A donor off centre in a square quantum well in a magnetic field

An electron between hard walls at z = 0 and 0.75 has H = ½(p + A)² − 1/r, with r measured from z = 9/32 on the axis, and A = 0.25(−y, x), in effective atomic units. In the continuum, enclose E, the lowest level with L_z = −1, measured from (8/9)π² + 0.25.

Bounds are rounded outwards (lower ones down, upper ones up), with the costs Δ rounded down, and θ and the lowest K up. Percentages come from the printed bounds, and the one after “at most” is rounded up.

With ρ the distance in the plane, 1/r ≤ 1/ρ, and dropping the diamagnetic term gives the two-dimensional level n = 3/2, E ≥ −2/9 − 0.5, the last term being B(L_z − 1)/2.

Subband n is sin(nπz/0.75). The next six subbands, 2, 3, 4, 5, 6 and 7, cost 3, 8, 15, 24, 35 and 48 times (8/9)π² more than the lowest, or at least Δ = 26.3, 70.1, 131, 210, 307 and 421. Hydrogen's ground state and the diamagnetic inequality give ⟨1/r⟩ ≤ √(2⟨K⟩) for the whole kinetic energy K. The ratio of that bound to K's excess over the threshold falls as K grows. So in the higher subbands it is greatest at their lowest K, about 35.4, where it's √70.8/26.3 ≤ θ = 0.32. So 0.68Δ is left after the attraction. Let V(ρ) be the elements of 1/r from the lowest subband, with V₁ the diagonal one. Keeping that subband alone, the planar well of depth V₁ bounds E from above. Completing a square with each higher subband's remaining cost gives the deeper well W = V₁ + ΣV²/(0.68Δ), which bounds it from below. The table shows three of the V. Its W sums five, unrounded, and charges the rest of the variance to the sixth Δ.
ρ | 1/ρ | V₁ | V to 2 | V to 3 | V to 4 | variance of 1/r | W | 1.31/ρ − 0.275 + 0.03125ρ²
0.03 | 33.3 | 11.6 | 5.0 | −3.0 | −4.7 | 75 | 13.5 | 43.4
0.05 | 20.0 | 9.39 | 3.4 | −2.2 | −2.8 | 28 | 10.3 | 25.9
0.09 | 11.1 | 6.96 | 1.9 | −1.3 | −1.2 | 7.1 | 7.22 | 14.3
0.2 | 5.00 | 4.12 | 0.60 | −0.44 | −0.19 | 0.59 | 4.15 | 6.28
0.3 | 3.33 | 2.99 | 0.27 | −0.20 | −0.046 | 0.12 | 3.00 | 4.09
0.5 | 2.00 | 1.91 | 0.079 | −0.063 | −0.0033 | 0.010 | 1.91 | 2.35
0.9 | 1.11 | 1.09 | 0.016 | −0.013 | 5.7e-4 | 4.3e-4 | 1.09 | 1.21
2 | 0.500 | 0.498 | 0.0016 | −0.0013 | 1.1e-4 | 4.2e-6 | 0.498 | 0.505
3 | 0.333 | 0.333 | 4.7e-4 | −3.9e-4 | 3.5e-5 | 3.8e-7 | 0.333 | 0.443
5 | 0.200 | 0.200 | 1.0e-4 | −8.5e-5 | 7.9e-6 | 1.8e-8 | 0.200 | 0.768
The last column is proved to exceed W, so E ≥ −0.5 + 0.275 − 1.31²/(2·1.5²) ≥ −0.607. The mean squared separation along z is 0.5625·(19/192 − 0.5/π²) ≈ 0.0272, so far out V₁ ≈ 1/ρ − 0.0136/ρ³.

Fine staircases put V₁'s level between −0.519080 and −0.518966, so E ≤ −0.518966. All the V² add up to the variance of 1/r in the lowest subband, so W's sum can stop after a few terms, with the remainder charged to the next Δ:
terms | next Δ | lower | gap/binding | seconds
0 | 26.3 | −0.519172 | 0.040% | 0.4
1 | 70.1 | −0.519148 | 0.035% | 0.4
2 | 131 | −0.519147 | 0.035% | 0.4
3 | 210 | −0.519147 | 0.035% | 0.4
5 | 421 | −0.519146 | 0.035% | 0.4
So one subband misses at most 0.035% of the binding energy, which is taken at the upper bound. The staircases' own error is 63% of the last gap.

The one-subband state has ⟨ρ⟩ ≈ 2.00 and ⟨V₁⟩ ≈ 0.614, and ⟨V²⟩/Δ is 9.0e-4/26.3 ≈ 3.4e-5 for 2, 4.9e-4/70.1 ≈ 7.0e-6 for 3, 1.5e-4/131 ≈ 1.1e-6 for 4, 7.6e-6/210 ≈ 3.6e-8 for 5 and 1.4e-5/307 ≈ 4.6e-8 for 6 (uncertified).

Moving the donor (at the centre only odd n couple):
its z | θ | lower | upper | gap/binding
0.375 | 0.18 | −0.521370 | −0.521235 | 0.026%
9/32 | 0.32 | −0.519146 | −0.518966 | 0.035%
0.1875 | 0.32 | −0.512894 | −0.512662 | 0.045%
0.09375 | 0.32 | −0.503725 | −0.503493 | 0.046%
0 | 0.32 | −0.492857 | −0.492648 | 0.042%
−0.1875 | 0.32 | −0.469134 | −0.468966 | 0.036%